Zero-point isotope shift between ²⁴Mg²⁰⁹Bi and ²⁶Mg²⁰⁹Bi

The ⁴Σ⁻ state of ²⁴Mg²⁰⁹Bi, not rotating and with electron spin ignored, is modelled in cm⁻¹ on the whole line by

H = −1.76288 d²/dx² + V, V = 4232y² + 430y³ − 230y⁴ − 320y⁵, y = 1 − e⁻ˣ < 1.

Here x = 1.5(r − 2.981) for a bond length r in Å, and the reduced mass 21.5157 u gives the kinetic coefficient K = 1.76288. V was fitted to B3LYP/def2-TZVPP energies from 2.66 to 3.58 Å (rms error 0.6 cm⁻¹ about its unrounded minimum) and made to keep a single well outside that range; the rounded numbers define H.

For ²⁶Mg²⁰⁹Bi (reduced mass 23.1094 u) V is the same and K = 1.64131. With E(K) the lowest eigenvalue, bound Δ = E(1.76288) − E(1.64131), and the rms spread of r in ²⁴Mg²⁰⁹Bi. All claims are about this model, not about experiment.

Bounds, including derived ones and any figure marked "at least", are rounded outwards (lower ones down, upper ones up). Percentages of Δ come from the printed bounds, and ⟨V⟩ is the printed upper bound less the kinetic energy.

Sturm's theorem gives V ≥ 3904.4(y + 0.00171)² − 0.145, a Morse curve, so at each K used below

E(K) ≥ 1.00171√(3904.4K) − K/4 − 0.145.

This is 82.51 for ²⁴Mg²⁰⁹Bi and 79.63 for ²⁶Mg²⁰⁹Bi. The state exp(−px − be⁻ˣ) has kinetic energy Kp/2. For ²⁴Mg²⁰⁹Bi, p = 48.47 and b = 48.9 give 42.72340 and ⟨V⟩ ≈ 43.17552, so E ≤ 85.89892, with energy variance 1.152. For ²⁶Mg²⁰⁹Bi, p = 50.27 and b = 50.7 give 41.25433 and ⟨V⟩ ≈ 41.64587, so E ≤ 82.90020, with energy variance 1.050. From V ≥ 3930(y + 0.005)² − 2, the next levels are at least 244.9 and 236.4. Temple's inequality subtracts 1.152/159.00 and 1.050/153.50, leaving the lower bounds 85.89166 and 82.89335.

Subtracting gives −0.4 ≤ Δ ≤ 6.3 with the Morse bound, which does not even fix the sign. But H is linear in K, so E(K) is concave, and the slope Δ/0.12157 lies between those of chords reaching a distance h further out on either side, to fictitious masses. Errors in E are then multiplied by 0.12157/h, while curvature costs more as h grows. With h = 0.8, the Morse formula gives E(2.56288) ≥ 99.41 and E(0.84131) ≥ 57.05, so

(99.41 − 85.89892)/0.8 ≤ Δ/0.12157 ≤ (82.9002 − 57.05)/0.8, or 2.0 ≤ Δ ≤ 4.0.

The table repeats this with three grades of bound on E, each also calculated at the fictitious masses. The last multiplies the trial state by a sextic in y (4 ms per mass), which gives [85.8967760, 85.8967762] and [82.8981849, 82.8981850] for the two real ones.

Δ from | Morse | Temple | Temple, 7 functions
subtraction | [−0.4, 6.3] | [2.991, 3.006] | [2.9985910, 2.9985913]
h = 0.8 | [2.0, 4.0] | [2.66, 3.57] | [2.66, 3.57]
h = 0.2 | [0.6, 5.1] | [2.86, 3.16] | [2.86, 3.16]
h = 0.07 | [−4, 9] | [2.90, 3.10] | [2.91, 3.09]
h = 0.02 | [−18, 23] | [2.89, 3.11] | [2.93, 3.07]
h = 0.003 | [−135, 136] | [2.65, 3.33] | [2.94, 3.06]

With the Morse bound, chords at h = 0.8 narrow the width from 223% of Δ to 67%. With Temple's, subtraction (0.50% of Δ) beats the best chords (6.7%, at h = 0.07). With 7 functions, subtraction (1.0×10⁻⁵% of Δ) beats the best chords (4.0%, at h = 0.003). The table's best ends give 2.9985910 ≤ Δ ≤ 2.9985913 cm⁻¹. The harmonic rule √4232·(√1.76288 − √1.64131) = 3.03142 is too high by at least 0.032; less the Morse term 0.12157/4 it is 3.00103, too high by at least 0.0024.

The slope dE/dK is ⟨−d²/dx²⟩. Chords to K = 1.76288 ± 0.002, with 11 functions, put it between 24.221 and 24.235, so Heisenberg's inequality gives Var x ≥ 1/(4·24.235). In the other direction, the sum rule Σₙ(Eₙ − E₀)|x₀ₙ|² = 1.76288 gives Var x ≤ 1.76288/(E₁ − E₀). From V ≥ 3950(y + 0.007)² − 3, E₂ ≥ 406, and Lehmann's method with 10 functions proves E₁ − E₀ ≥ 169.396. Dividing by the scale 1.5 Å⁻¹, the rms spread of r in ²⁴Mg²⁰⁹Bi lies in [6.771, 6.801] pm. A grid solution has 6.786 pm, with 0.86% of the sum rule beyond n = 1 (both uncertified). The harmonic value 6.7346 pm is too low by at least 0.036 pm.

Gaps and ratios use the printed bounds unless stated. Intermediate decimals and uncertified values are each rounded from full precision.